30 + 12 unequal charges on the sphere S² with the Coulomb repulsion 1/r

42 classical particles lie on the unit sphere in ℝ³: 30 of kind A with charge q = 1 and 12 of kind B with charge q = 2. A pair at chord distance r has the energy qq′ times 1/r. Enclose the lowest total energy E₀.

Bounds are rounded outwards (lower ones down, upper ones up). Unless stated otherwise, gaps come from the printed bounds.

With t = x·y = 1 − r²/2, two unit charges have f(t) = 1/(2 − 2t)^(1/2). The zonal polynomials of S² are P₁ = t, P₂ = (3t² − 1)/2, P₃ = (5t³ − 3t)/2, P₄ = (35t⁴ − 30t² + 3)/8, … By the addition theorem, Σ_ij z_i z_j P_k(t_ij) ≥ 0 for any weights z.

First take z = q. Then any h = Σ c_k P_k ≤ f with c₁, c₂, … ≥ 0 gives E₀ ≥ [2916c₀ − 78h(1)]/2, as Σq = 54 and Σq² = 78. That is the Delsarte–Yudin problem for M = 486/13 ≈ 37.385 equal particles. If their low multipoles vanished, a particle's partners would have Σ t^j = M⟨t^j⟩ − 1, with the uniform average ⟨t^j⟩, that is −1, 11.4615, −1, 6.4769, −1, 4.3407, … The best h of degree m touches f at the nodes t of their Gauss or Radau rule, with weights w, and proves 39 Σ w f. The table skips some m, and uses the unrounded t and w.
m | t (w) | f(t) | lower bound
1 | −0.027 (36.38) | 0.6976 | 989
2 | −1 (9.07), 0.296 (27.31) | 0.5000, 0.8425 | 1074
3 | −0.591 (18.11), 0.531 (18.27) | 0.5607, 1.032 | 1131.5
4 | −1 (4.01), −0.314 (18.52), 0.637 (13.85) | 0.5000, 0.6169, 1.174 | 1158.0
5 | −0.783 (9.99), −0.038 (16.02), 0.715 (10.38) | 0.5295, 0.6941, 1.325 | 1176.3
10 | −1 (0.6), −0.872 (4.2), −0.551 (7.66), −0.084 (9.42), 0.413 (8.75), 0.810 (5.76) | 0.5000, 0.5167, 0.5678, 0.6791, 0.9231, 1.623 | 1194.72

A single h touches f at the same t for all pairs, whatever their charges. Instead give pairs of the kinds a and b their own h_ab = c_ab + Σ G_k[a, b] P_k ≤ f. If the matrices G_k are positive semidefinite, each multipole term T_k = ½ Σ_ij q_i q_j G_k[a_i, a_j] P_k(t_ij) is nonnegative, and E is a constant plus Σ_pairs qq′(f − h_ab) + Σ T_k. A certificate of degree 4, checked in interval arithmetic, is
h_AA = 0.8517 + 0.613 P₁ + 0.394 P₂ + 0.231 P₃ + 0.097 P₄
h_AB = 0.8502 + 0.597 P₁ + 0.372 P₂ + 0.206 P₃ + 0.079 P₄
h_BB = 0.8474 + 0.582 P₁ + 0.352 P₂ + 0.184 P₃ + 0.065 P₄
The G_k pass an exact positivity test, with determinants 0.00036, 0.00030, 6.8×10⁻⁵, 6.4×10⁻⁵. The constant is qq′c_ab for each pair, less ½q² Σ_k G_k[a, a] for each particle:
E₀ ≥ 435 × 0.8517 + 720 × 0.8502 + 264 × 0.8474 − 15 × 1.335 − 24 × 1.183 = 1157.9301.

Semidefinite programs give the best certificates. The middle columns are the dual optimum's nearest shell with at least 0.05 partners, as t (partners), and are uncertified.
degree | A around A | A around B | B around B | lower bound | seconds
1 | −0.011 (29) | −0.03 (30) | −0.049 (11) | 989 | 0.09
2 | 0.319 (22.26) | 0.292 (21.87) | 0.265 (8.61) | 1074 | 0.1
4 | 0.667 (12.17) | 0.632 (9.84) | 0.595 (5.13) | 1158.5 | 0.2
7 | 0.826 (6.35) | 0.778 (4.29) | 0.725 (3.41) | 1192.85 | 0.4
11 | 0.865 (3.04) | 0.806 (6.14) | 0.728 (0.97) | 1197.906 | 0.6
18 | 0.864 (2.76) | 0.811 (6.4) | 0.744 (0.35) | 1198.146 | 1.1
24 | 0.863 (2.75) | 0.811 (6.39) | 0.743 (0.34) | 1198.153 | 1.7

The best of 800 numerical descents (point group C1) has its nearest pairs in these ranges (up to four in a row).
pairs | t (partners) | energy of all such pairs
A around A | 0.89 to −1 (29) | 388.8473
A around B | 0.84 to 0.77 (4.33), 0.55 to 0.35 (4.92), 0.26 to −0.99 (20.75) | 589.0861
B around B | 0.77 to 0.72 (2.17), 0.47 to 0.27 (2.67), 0.15 to 0.08 (1), −0.03 to −0.04 (0.33) | 220.6247
So 1198.153 ≤ E₀ ≤ 1198.559. Relative to the correlation energy (the 220.4 saved over random positions), the gap is 1.7% with a single h of degree 10, and with matrices 95% at degree 1, 57% at 2, 18% at 4, 2.6% at 7, 0.30% at 11, 0.19% at 18 and 0.18% at 24.

From unrounded values, the last gap comes from f − h on AA pairs (26%), T₁ (14%), f − h on AB pairs (12%), T₁₁ (6%) and other terms, each no larger (42% in all). In the degree-24 certificate, the top eigenvectors of G₁, G₂, …, times the charges, weight a B 1.9, 1.8, 1.68, 1.54, 1.37, 1.17, 0.94, 0.66 times as much as an A, against the charge ratio 2.